Limits on short-range order in an alloy on the triangular bilayer

The infinite triangular bilayer consists of the integer points (x, y, z) with z = 0 or 1, with metric R² = x² + xy + y² + z². A fraction θ of the sites hold solute atoms (n = 1), and the rest host atoms (n = 0). Each symmetry class of pairs has a mean P = ⟨nᵢnⱼ⟩ and a Warren–Cowley parameter α = (P − θ²)/(θ − θ²).

class | R² | example | pairs per site
1 | 1 | (0,0,0) to (1,0,0), Δz = 0 | 3
1′ | 1 | (0,0,0) to (0,0,1), Δz = ±1 | 1/2
2 | 2 | (0,0,0) to (1,0,1) | 3

Bound α₂ from both sides, over all arrangements with (θ, α₁, α₁′) = (1/2, 0.25, 0.25), (1/2, −0.25, −0.75), (1/2, −0.15, 0.2), (2/5, −0.25, 0.3) or (1/3, 0.3, −0.3).

An inequality that holds in every state of a small cluster can be averaged over all the cluster's symmetry images. That makes it a linear constraint on the moments (θ, P₁, P₁′, P₂) in any configuration, periodic or not. Below, a, b, c, … are the values on a cluster's sites, in order, and brackets give the classes of their pairs. Coexisting domains of periodic structures attain any weighted mean of their moments.

For (1/2, 0.25, 0.25), P = (1 + α)/4.
On the equilateral triangle a (0,0,0), b (1,0,0), c (0,1,0) [all pairs in class 1], the integer N = a+b+c has ⟨N⟩ = 3θ and ⟨N²⟩ = 3θ + 6P₁, so (N−1)(N−2) ≥ 0 gives L₁ = 1 − 3θ + 3P₁ ≥ 0.
P₁ = (3θ + L₁ − 1)/3 ≥ 1/6, so α₁ ≥ −1/3. Let I be solute atoms only where x − y ≡ 0 mod 3 (6-site cell), with moments (1/3, 0, 1/3, 0). Let II be host atoms only where x − y + z ≡ 0 mod 3 (6-site cell), with moments (2/3, 1/3, 1/3, 1/2). The mixture (1/2) I + (1/2) II attains it.
On (0,0,0), (1,0,0) [in class 1], L₂ = ⟨b(1−a)⟩ = θ − P₁ ≥ 0.
P₁ = θ − L₂ ≤ 1/2, so α₁ ≤ 1. Let III be the pure host, with moments (0, 0, 0, 0). Let IV be the pure solute, with moments (1, 1, 1, 1). The mixture (1/2) III + (1/2) IV attains it.

Now fix α₁ = 0.25, so that P₁ = 5/16.
Trivially P₁′ ≥ 0, so α₁′ ≥ −1. Let V be solute atoms only where y + z ≡ 0 mod 2 (4-site cell), with moments (1/2, 1/6, 0, 1/3). Let VI be solute atoms only where z ≡ 1 mod 2 (2-site cell), with moments (1/2, 1/2, 0, 0). The mixture (9/16) V + (7/16) VI attains it.
On (0,0,0), (0,0,1) [in class 1′], L₃ = ⟨b(1−a)⟩ = θ − P₁′ ≥ 0.
P₁′ = θ − L₃ ≤ 1/2, so α₁′ ≤ 1. The mixture (1/8) III + (9/16) I + (5/16) IV attains it.

Now fix α₁′ = 0.25, so that P₁ = 5/16 and P₁′ = 5/16.
On the right triangle a (0,0,0), b (1,0,0), c (0,0,1) [ab in class 1; ac in 1′; bc in 2], (b+c−a)(b+c−a−1) ≥ 0 gives L₄ = θ − P₁ − P₁′ + P₂ ≥ 0.
P₂ = P₁ + P₁′ + L₄ − θ ≥ 1/8, so α₂ ≥ −1/2. Let VII be solute atoms only where y ≡ 0 mod 2 (4-site cell), with moments (1/2, 1/6, 1/2, 1/6). The mixture (3/16) I + (3/8) VII + (3/8) VI + (1/16) IV attains it.
On (0,0,0), (0,1,0), (1,0,1) [ab in 1; ac, bc in 2], (a+b−c)(a+b−c−1) ≥ 0 gives L₅ = θ + P₁ − 2P₂ ≥ 0.
P₂ = (θ + P₁ − L₅)/2 ≤ 13/32, so α₂ ≤ 5/8. Let VIII be solute atoms only where x − y − z ≡ 0 mod 3 (6-site cell), with moments (1/3, 0, 0, 1/6). The mixture (1/8) III + (9/16) VIII + (5/16) IV attains it. These bounds on α₂ span 56% of a lone pair's range, −1 to 1.

For (1/2, −0.25, −0.75), P = (1 + α)/4, so P₁ = 3/16 and P₁′ = 1/16.
On a (0,0,0), b (1,0,0), c (0,1,0), d (0,0,1), e (1,0,1) [ab, ac, bc, de in 1; ad, be in 1′; ae, bd, cd, ce in 2], N = a+b+c+d+e has ⟨N⟩ = 5θ and ⟨N²⟩ = 5θ + 8P₁ + 4P₁′ + 8P₂, so (N−2)(N−3) ≥ 0 gives L₆ = 3 − 10θ + 4P₁ + 2P₁′ + 4P₂ ≥ 0.
P₂ = (10θ + L₆ − 3 − 4P₁ − 2P₁′)/4 ≥ 9/32, so α₂ ≥ 1/8. Let IX be solute atoms only at (0,0,0), (1,1,0), (2,1,0), (0,2,0), (2,2,0), (0,0,1), (1,0,1), (1,1,1), (2,2,1), with periods (3,0,0), (0,3,0) (18-site cell), with moments (1/2, 1/6, 1/3, 1/6). The mixture (3/4) V + (3/16) IX + (1/16) VI attains it.
P₂ = (θ + P₁ − L₅)/2 ≤ 11/32, so α₂ ≤ 3/8. The mixture (3/16) VIII + (3/4) V + (1/16) IV attains it. These bounds on α₂ span 13% of a lone pair's range, −1 to 1. They rule out α₂ = 0.

For (1/2, −0.15, 0.2), P = (1 + α)/4, so P₁ = 17/80 and P₁′ = 3/10.
On the sites of L₅, (a+b+c−1)(a+b+c−2) ≥ 0 gives L₇ = 1 − 3θ + P₁ + 2P₂ ≥ 0.
P₂ = (3θ + L₇ − 1 − P₁)/2 ≥ 23/160, so α₂ ≥ −17/40. The mixture (63/80) IX + (3/40) VII + (11/80) VI attains it.
On the sites of L₆, N = a+b+c−d−e has ⟨N⟩ = θ and ⟨N²⟩ = 5θ + 8P₁ − 4P₁′ − 8P₂, so N(N−1) ≥ 0 gives L₈ = θ + 2P₁ − P₁′ − 2P₂ ≥ 0.
P₂ = (θ + 2P₁ − P₁′ − L₈)/2 ≤ 5/16, so α₂ ≤ 1/4. The mixture (3/8) VIII + (21/80) I + (9/40) II + (11/80) IV attains it. These bounds on α₂ span 34% of a lone pair's range, −1 to 1.

For (2/5, −0.25, 0.3), P = (4 + 6α)/25, so P₁ = 1/10 and P₁′ = 29/125.
On a (0,0,0), b (1,0,0), c (0,1,0), d (0,0,1), e (1,0,1), f (0,1,1) [ab, ac, bc, de, df, ef in 1; ad, be, cf in 1′; ae, af, bd, bf, cd, ce in 2], N = a+b+c+d+e+f has ⟨N⟩ = 6θ and ⟨N²⟩ = 6θ + 12P₁ + 6P₁′ + 12P₂, so (N−2)(N−3) ≥ 0 gives L₉ = 1 − 4θ + 2P₁ + P₁′ + 2P₂ ≥ 0.
P₂ = (4θ + L₉ − 1 − 2P₁ − P₁′)/2 ≥ 21/250, so α₂ ≥ −19/60. The mixture (3/5) I + (51/250) V + (12/125) IX + (1/10) VI attains it.
P₂ = (θ + 2P₁ − P₁′ − L₈)/2 ≤ 23/125, so α₂ ≤ 1/10. The mixture (63/125) VIII + (99/250) I + (1/10) IV attains it. These bounds on α₂ span 25% of a lone pair's range, −2/3 to 1.

For (1/3, 0.3, −0.3), P = (1 + 2α)/9, so P₁ = 8/45 and P₁′ = 2/45.
Trivially P₂ ≥ 0, so α₂ ≥ −1/2. Let X be solute atoms only at (0,0,1), with periods (1,0,0), (−1,2,0) (4-site cell), with moments (1/4, 1/12, 0, 0). Let XI be solute atoms only at (0,0,1), (0,1,1), with periods (1,1,0), (−1,2,0) (6-site cell), with moments (1/3, 1/6, 0, 0). The mixture (2/5) X + (2/15) I + (4/15) XI + (1/5) VI attains it.
On the sites of L₄, (a−b+c)(a−b+c−1) ≥ 0 gives L₁₀ = θ − P₁ + P₁′ − P₂ ≥ 0.
P₂ = θ − P₁ + P₁′ − L₁₀ ≤ 1/5, so α₂ ≤ 2/5. The mixture (17/45) III + (7/15) V + (1/9) VI + (2/45) IV attains it. These bounds on α₂ span 60% of a lone pair's range, −1/2 to 1.

The searches whose results were kept took 0.02 s, with candidate clusters and inequalities already listed.